First hole band in a continuum model of twisted bilayer WSe₂ at 3°

Take a moiré period of 6.3 nm and a mass of 0.43 mₑ, rounded so that a wave p = (h, j), in reciprocal vectors 60° apart, costs 118|p|² = 118(h² + hj + j²) meV. Summing over g = (1, 0), (−1, 1), (0, −1), and with illustrative couplings, one valley's holes see −42 Σ cos(g·r + 50°) in layer 1 and −42 Σ cos(g·r − 50°) in layer 2. Tunnelling out of layer 2 multiplies by −9 Σ exp(iq·r), over q = (−1/3, −1/3), (2/3, −1/3), (−1/3, 2/3). Bloch vector k has p = k + G + K in layer 1 and k + G − K in layer 2, with K = (1/3, 1/3). G is any reciprocal vector. With bands E₁(k) ≤ E₂(k) ≤ …, bound the first one's width W and the gap Δ = min E₂ − max E₁, and test whether the band is topological.

Bounds not marked as approximate are rounded outwards (lower ones down, upper ones up), scaled squared distances up and margins down. Percentages and bounds on W and Δ come from the printed numbers.

The potential is at least −81 and the tunnelling at most 27 in norm, so H ≥ 118|p|² − 108. Using that on the waves beyond a cutoff, in the Schur complement, gives a lower matrix to set against Ritz's. At Γ and ±K, combine each wave with its turns by 120°, which takes (1, 0) to (−1, 1), and by 240°, weighted by 1, ωᵐ and ω²ᵐ, with ω = exp(2πi/3). H conserves this rotation index m, and the waves with |p|² ≤ 1/3 give these small matrices:

k | m | layer: diagonal entry | size of coupling | lowest level ≤ | with more waves
Γ | 0 | 1: 118/3 − 42 cos 50° ≈ 12.34; 2: 118/3 − 42 cos 50° ≈ 12.34 | 18 | −5.6 | [−16.6, −16.5]
Γ | 1 | 1: 118/3 − 42 cos 170° ≈ 80.70; 2: 118/3 − 42 cos 170° ≈ 80.70 | 9 | 71.7 | [46.1, 46.2]
Γ | 2 | 1: 118/3 − 42 cos 290° ≈ 24.97; 2: 118/3 − 42 cos 290° ≈ 24.97 | 9 | 16.0 | [12.6, 12.7]
K | 0 | 1: 118/3 − 42 cos 50° ≈ 12.34; 2: 0 | 9√3 | −10.5 | [−27.5, −27.4]
K | 1 | 1: 118/3 − 42 cos 290° ≈ 24.97 | – | 25.0 | [18.9, 19.0]
K | 2 | 1: 118/3 − 42 cos 170° ≈ 80.70 | – | 80.7 | [54.9, 55.0]

Inversion with the layers swapped gives −K the levels of K, with the same m. In the whole zone |k| ≤ 1/√3, and one lower matrix serves for all levels below 17 if the omitted waves lie higher:

waves | omitted waves at least | upper − lower for E₁ and E₂ at the corners
24 | 118(√(13/3) − 1/√3)² − 108 ≈ 159 | up to about 1.7
42 | 118(√(19/3) − 1/√3)² − 108 ≈ 336 | up to about 0.061
72 | 118(√(31/3) − 1/√3)² − 108 ≈ 713 | up to about 0.00046

The symmetry k → −k, the rotations and a mirror with complex conjugation leave 1/12 of the zone, a triangle with corners Γ = (0, 0), M = (1/2, 0) and K = (1/3, 1/3). Cut it into cells, and let μ ≤ E₁ be the lower matrix's least eigenvalue. For any point c, μ − 118|k − c|² is concave in k, so its least value at the corners bounds the whole cell. With rounded entries, four triangles give E₁ ≥ −29.4:

corners | μ there | c | 118 × squared distance to c | least difference
Γ, (1/4, 0), (1/6, 1/6) | −16.6, −21.9, −23.2 | (0.15, 0.13) | 7.0, 1.7, 0.3 | −23.6
(1/6, 1/6), (1/3, 1/12), K | −23.2, −25.0, −27.5 | (0.31, 0.26) | 5.1, 3.3, 1.0 | −28.5
(1/4, 0), M, (1/6, 1/6) | −21.9, −25.8, −23.2 | (0.38, 0.06) | 3.4, 1.3, 4.1 | −27.3
(1/3, 1/12), M, K | −25.0, −25.8, −27.5 | (0.4, 0.2) | 3.1, 3.6, 1.6 | −29.4

From above, freeze each cell's lowest state at its centre. Its energy is convex in k, so the corners prove E₁ ≤ −13.2:

corners | frozen state's energy there
Γ, (1/4, 0), (1/12, 1/12) | −13.2, −19.5, −18.4
(1/12, 1/12), (1/4, 0), (1/6, 1/6) | −17.9, −20.6, −22.1
(1/6, 1/6), M, K | −21.1, −22.4, −25.1
(1/4, 0), M, (1/6, 1/6) | −21.0, −23.7, −20.9

E₂ is bounded from below like E₁, after adding to the lower matrix a large multiple of the projector on the centre's lowest state, which has rank one. Conversely, E₁ ≤ −27.409 at K, E₁ ≥ −16.592 at Γ and E₂ ≤ 3.656 at M, so Δ ≤ 20.248 and W ≥ 10.817. The slack is the distance to that, as a share of it. Now bisect the worst cell repeatedly, each half keeping its parent's bound if that is better. Here the corner values and distances aren't rounded.

triangles, at most | min E₁ ≥ | max E₁ ≤ | min E₂ ≥ | W ≤ | slack | time
4 | −29.2 | −13.2 | 2.2 | 16.0 | 48% | 0.2 s
16 | −27.424 | −16.589 | 3.645 | 10.835 | 0.17% | 0.8 s

So 10.817 ≤ W ≤ 10.835 and 20.234 ≤ Δ ≤ 20.248 meV. The band is isolated, with Δ/W ≥ 1.8, and has m = 0, 0 and 0 at Γ, K and −K. Up to sign, their sum is the Chern number modulo 3, so that is a multiple of 3, perhaps zero.

As the tunnelling varies from its 9 meV, these are the lowest state's m and the least margin by which it lies below the next:

tunnelling | Γ | K | −K
2 | 0, by 9.2 | 0, by 22 | 0, by 22
5 | 0, by 23 | 0, by 28 | 0, by 28
12 | 0, by 33 | 0, by 50 | 0, by 50
30 | 0, by 55 | 0, by 75 | 0, by 75